The equation of state of the t–J model on the square bilayer

Spin-½ electrons move on an infinite two-dimensional lattice with sites A and B in each cell, and the operators c are projected so that no site is doubly occupied. Each cell's bonds, with the far end's cell offset in brackets, are of two types:
  α: A–A(1,0), B–B(1,0), A–A(0,1), B–B(0,1)
  β (between the layers): A–B
Each site has five bonds.

  H = Σ_bonds [−t T_ij + J(S_i·S_j − (1/4) n_i n_j)],

with T_ij = Σ_σ (c†_iσ c_jσ + h.c.), n_i = n_i↑ + n_i↓ and S_i the spin at i. Here t = 1 and J = 1. Let e(n) be the ground-state energy per site at n electrons per site. What do bounds on it prove about the chemical potential, the charge gap at n = 1/2 and phase separation?

Bounds are rounded outwards (lower ones down, upper ones up), the lines' intercepts down and trial values Φ up. Percentages come from the printed numbers.

Lower bounds come from Anderson's argument. In a symmetry-averaged state equivalent terms have equal means, so one cell of H − μ Σ n_i has the same mean as any cluster operator h with the same total coefficient for each type of term. That mean is at least the lowest level of h over all particle numbers. All sites are equivalent. The coefficients are optimized on the sites A00 A01 B01 A02 A11, and then on A01 B01 A10 B10 A11 B11 A12 B12 A21 B21, in 2 s a point. Sites are named by position, so B10 is site B of cell (1,0). Upper bounds are from mean-field states or strips in matrix-product states of bond dimension up to 64. The gap between the two is given relative to the energy that the upper bound gains over uncorrelated sites, filled at random.

At n = 1/2, with sites numbered from 1 as listed, the coefficients on five sites, at μ = −0.4, round to
  h = −4(T_12 + T_24 + T_25)/3 − T_23 + 4(S_1·S_2 + S_2·S_4 + S_2·S_5)/3 + S_2·S_3 − (n_1 n_2 + n_2 n_4 + n_2 n_5)/3 − 0.25 n_2 n_3 − 0.46(n_1 + n_4 + n_5)/3 + 1.31 n_2 − 0.05 n_3.
With 0, 1, 2, … electrons the lowest levels are about 0.00, −2.03, −3.249, −3.249, −3.249, −2.34. The proved minimum gives e ≥ [−3.2493 − 0.4]/2 ≥ −1.825.

The table's other lower bounds, including all those on 10 sites, come from separate certificates that are not shown. Unless stated otherwise, what follows uses the better lower bound in each row. Each certificate holds at every density, as a line of slope μ below e(n).
n | lower bound, 5 sites | lower bound, 10 sites | upper bound | uncorrelated sites | gap | the better bound's line
1/6 | −0.834 | −0.800 | −0.586 | −0.017 | 38% | −0.053 − 4.482n
1/4 | −1.194 | −1.077 | −0.774 | −0.039 | 41% | −0.461 − 2.464n
1/3 | −1.507 | −1.279 | −0.900 | −0.069 | 46% | −0.487 − 2.377n
1/2 | −1.825 | −1.552 | −1.092 | −0.156 | 49% | −1.125 − 0.854n
2/3 | −1.836 | −1.618 | −1.203 | −0.278 | 45% | −1.678 + 0.09n
3/4 | −1.797 | −1.599 | −1.218 | −0.352 | 44% | −1.896 + 0.395n
5/6 | −1.726 | −1.566 | −1.251 | −0.434 | 39% | −1.896 + 0.395n
Exactly, e(0) = 0.

Since e is convex, its slopes on either side of n lie between those of any chords to a lower and a higher density. The best chords give:
  n = 1/6: μ ≥ (−0.800 − 0)/(1/6) ≥ −4.80 and μ ≤ (−1.092 + 0.800)/(1/3) ≤ −0.87
  n = 1/4: μ ≥ (−1.077 − 0)/0.25 ≥ −4.31 and μ ≤ (−1.203 + 1.077)/(5/12) ≤ −0.30
  n = 1/3: μ ≥ (−1.279 − 0)/(1/3) ≥ −3.84 and μ ≤ (−1.251 + 1.279)/0.5 ≤ 0.06
  n = 1/2: μ ≥ (−1.552 + 0.586)/(1/3) ≥ −2.90 and μ ≤ (−1.251 + 1.552)/(1/3) ≤ 0.91
  n = 2/3: μ ≥ (−1.618 + 0.774)/(5/12) ≥ −2.03 and μ ≤ (−1.251 + 1.618)/(1/6) ≤ 2.21
  n = 3/4: μ ≥ (−1.599 + 0.774)/0.5 ≥ −1.65 and μ ≤ (−1.251 + 1.599)/(1/12) ≤ 4.18
  n = 5/6: μ ≥ (−1.566 + 0.900)/0.5 ≥ −1.34
The charge gap at n = 1/2, the jump of the slope, is at most 0.91 + 2.90 = 3.81. Chords cannot show that it is positive.

If two densities coexist, e is linear between them. That rules out this pair, and any that enclose it:
  0 and 1/2: mixed with weights 2/3 and 1/3, they have energy at least −0.518, but e(1/6) ≤ −0.586.

At a given μ the density minimizes e − μn. A line a + sn and a trial value Φ of e − μn then require a + (s − μ)n ≤ Φ.
  At μ = −3.5 the state with n = 1/6 reaches −0.002, so n ≤ (−0.002 + 1.125)/(−0.854 + 3.5) ≤ 0.43.
  At μ = −2.5 the state with n = 1/6 reaches −0.169, so n ≥ (−0.169 + 0.053)/(−4.482 + 2.5) ≥ 0.05 and n ≤ (−0.169 + 1.125)/(−0.854 + 2.5) ≤ 0.59.
  At μ = −1.5 the state with n = 1/3 reaches −0.400, so n ≥ (−0.400 + 0.053)/(−4.482 + 1.5) ≥ 0.11 and n ≤ (−0.400 + 1.896)/(0.395 + 1.5) ≤ 0.79.
  At μ = −0.5 the state with n = 2/3 reaches −0.869, so n ≥ (−0.869 + 0.461)/(−2.464 + 0.5) ≥ 0.20.